Is there a gap in a chain of 4 species with biased exchange?

Each site of an infinite chain has the states |0⟩, |1⟩, |2⟩, |3⟩, and H = Σhᵢ, where hᵢ acts on 2 consecutive sites as P₁ + P₂ + 3P₃ + 3P₄ + 3P₅ + P₆, with orthogonal projectors on
P₁: 2|01⟩ − |10⟩
P₂: 2|02⟩ − |20⟩
P₃: 3|03⟩ − |30⟩
P₄: |12⟩ − 3|21⟩
P₅: 3|23⟩ − |32⟩
P₆: |33⟩
Bound Δ, the infimum of the positive spectrum over all finite defects and domain walls between zero-energy states.

All bounds are rounded outwards (lower ones down, upper ones up). The percentage after “at least” comes from the printed bounds, and is rounded down.

The moves conserve the counts N(1), N(2) and N(3). Up to period 3, the repeating patterns on which no term acts are 0, 1, 2, 13 and 113.

Upper bounds. H maps a finite defect in such patterns only to other shapes and positions of it, and any positive level among these is at least Δ (z is the Bloch phase per step, tried at ±1). A search of hundreds of defects for low levels gave these examples:
- …000 3 000… only hops, in steps of 1. On it 10H = 30 − 9z − 9z⁻¹. At z = 1 this is 6/5.
- …000 1 000… only hops, in steps of 1. On it 5H = 5 − 2z − 2z⁻¹. At z = 1 this is 1/5.

On 3 sites, h₁+h₂ splits the strings on which it acts into connected classes. Those with the lowest nonzero levels are:
001 010 100 (and 3 more with this spectrum): [[4,−2,0], [−2,5,−2], [0,−2,1]]/5, eigenvalues 0, 3/5, 7/5
012 021 102 120 201 210: [[11,−9,−4,0,0,0], [−9,35,0,0,−4,0], [−4,0,10,−4,0,0], [0,0,−4,5,0,−9], [0,−4,0,0,10,−4], [0,0,0,−9,−4,29]]/10, characteristic polynomial x(5x − 3)(5x − 7)(25x³ − 200x² + 471x − 276), eigenvalues 0, 3/5, 0.876, 7/5, 3.26, …
013 103 130: [[8,−4,0], [−4,29,−9], [0,−9,3]]/10, characteristic polynomial x(50x² − 200x + 123), eigenvalues 0, (20 − √154)/10, (20 + √154)/10
023 032 203 230 302 320: [[35,−9,−4,0,0,0], [−9,30,0,0,−9,0], [−4,0,29,−9,0,0], [0,0,−9,30,0,−9], [0,−9,0,0,11,−4], [0,0,0,−9,−4,5]]/10, characteristic polynomial x(10x − 21)(10x − 39)(100x³ − 800x² + 1819x − 1038), eigenvalues 0, 0.863, 21/10, 2.73, 39/10, …
031 301 310: [[27,−9,0], [−9,11,−4], [0,−4,2]]/10, characteristic polynomial x(25x² − 100x + 69), eigenvalues 0, (10 − √31)/5, (10 + √31)/5
033 303 330 (and 1 more with this spectrum): [[37,−9,0], [−9,30,−9], [0,−9,13]]/10, characteristic polynomial 100x³ − 800x² + 1819x − 1038, eigenvalues 0.863, 2.73, 4.41
133 (and 1 more with this spectrum): 1

Lower bounds. Let εₘ be the least nonzero level of m consecutive terms with open ends. Terms more than 1 apart commute, so their products are ≥ 0, and ‖h‖ ≤ 3. Squaring the block and adding its translates, as Knabe did, then gives Δ ≥ (mεₘ − 3)/(m − 1), which no length below makes positive. A semidefinite program also finds a γ for which H² − γH splits into positive m-term pieces and positive distant products, so Δ ≥ γ.
m | largest matrix | εₘ ≥ | in the class of | unknowns in the program | γ | seconds
2 | 6 | 3/5 | 001 | 6 | 0.199999 | 0.08
3 | 12 | 0.4343 | 0001 | – | not run | 0.04
4 | 30 | 0.3527 | 00001 | – | not run | 0.1
5 | 90 | 0.3071 | 000001 | – | not run | 0.4

A short certificate, checked exactly, is M = {h₁,h₂} + ΣᵢΣ_P aᵢ(P) g(P) Pᵢ ≥ 0, where h = Σg(P) P:
projector | g | a₁, a₂ | g − Σa
P₁, P₂ | 1 | 2/5, 2/5 | 1/5
P₃ | 3 | 4/3, 22/15 | 1/5
P₄, P₅ | 3 | 3/2, 13/10 | 1/5
P₆ | 1 | 1/2, 3/10 | 1/5
The anticommutators have total weight 1 at distance 1, as in H², and farther terms commute and have products ≥ 0. So the translates of M add up to at most H² − (1/5)H, and Δ ≥ 1/5. On the tightest classes of connected states on which a term acts, M is
001 010 100 (and 3 more with this spectrum): [[8,−12,4], [−12,18,−6], [4,−6,2]]/25, eigenvalues 0 (×2), 28/25
012 021 102 120 201 210: [[119,−261,−60,16,36,0], [−261,815,36,0,−156,16], [−60,36,72,−36,0,36], [16,0,−36,65,36,−171], [36,−156,0,36,72,−132], [0,16,36,−171,−132,521]]/100, characteristic polynomial x²(25x − 28)(500x³ − 7760x² + 28935x − 1638), eigenvalues 0 (×2), 0.0575, 28/25, 6.06, 9.40
013 103 130: [[16,−62,18], [−62,256,−75], [18,−75,22]]/50, characteristic polynomial x(2500x² − 14700x + 287), eigenvalues 0, 0.0196, 5.86
023 032 203 230 302 320: [[815,−432,−232,36,81,0], [−432,561,36,0,−219,36], [−232,36,512,−393,0,81], [36,0,−393,611,36,−180], [81,−219,0,36,120,−40], [0,36,81,−180,−40,65]]/100, eigenvalues 0, 0.141, 1.15, 3.58, 9.15, …
031 301 310: [[90,−48,9], [−48,30,−7], [9,−7,2]]/25, characteristic polynomial x(625x² − 3050x + 506), eigenvalues 0, (61 − √3215)/25, (61 + √3215)/25
033 303 330: [[930,−453,81], [−453,598,−249], [81,−249,154]]/100, eigenvalues 0.223, 3.74, 12.9
112 121 211 (and 4 more with this spectrum): [[39,−144,81], [−144,558,−378], [81,−378,405]]/100, characteristic polynomial x(5000x² − 50100x + 46683), eigenvalues 0, 1.04, 8.98
133: 3/10
233 323 332: [[975,−468,81], [−468,558,−234], [81,−234,149]]/100, eigenvalues 0.199, 3.50, 13.1
331: 1/2

The certificate meets the last defect's level, so Δ = 1/5 exactly. The level ε₅ exceeds Δ by at least 53%.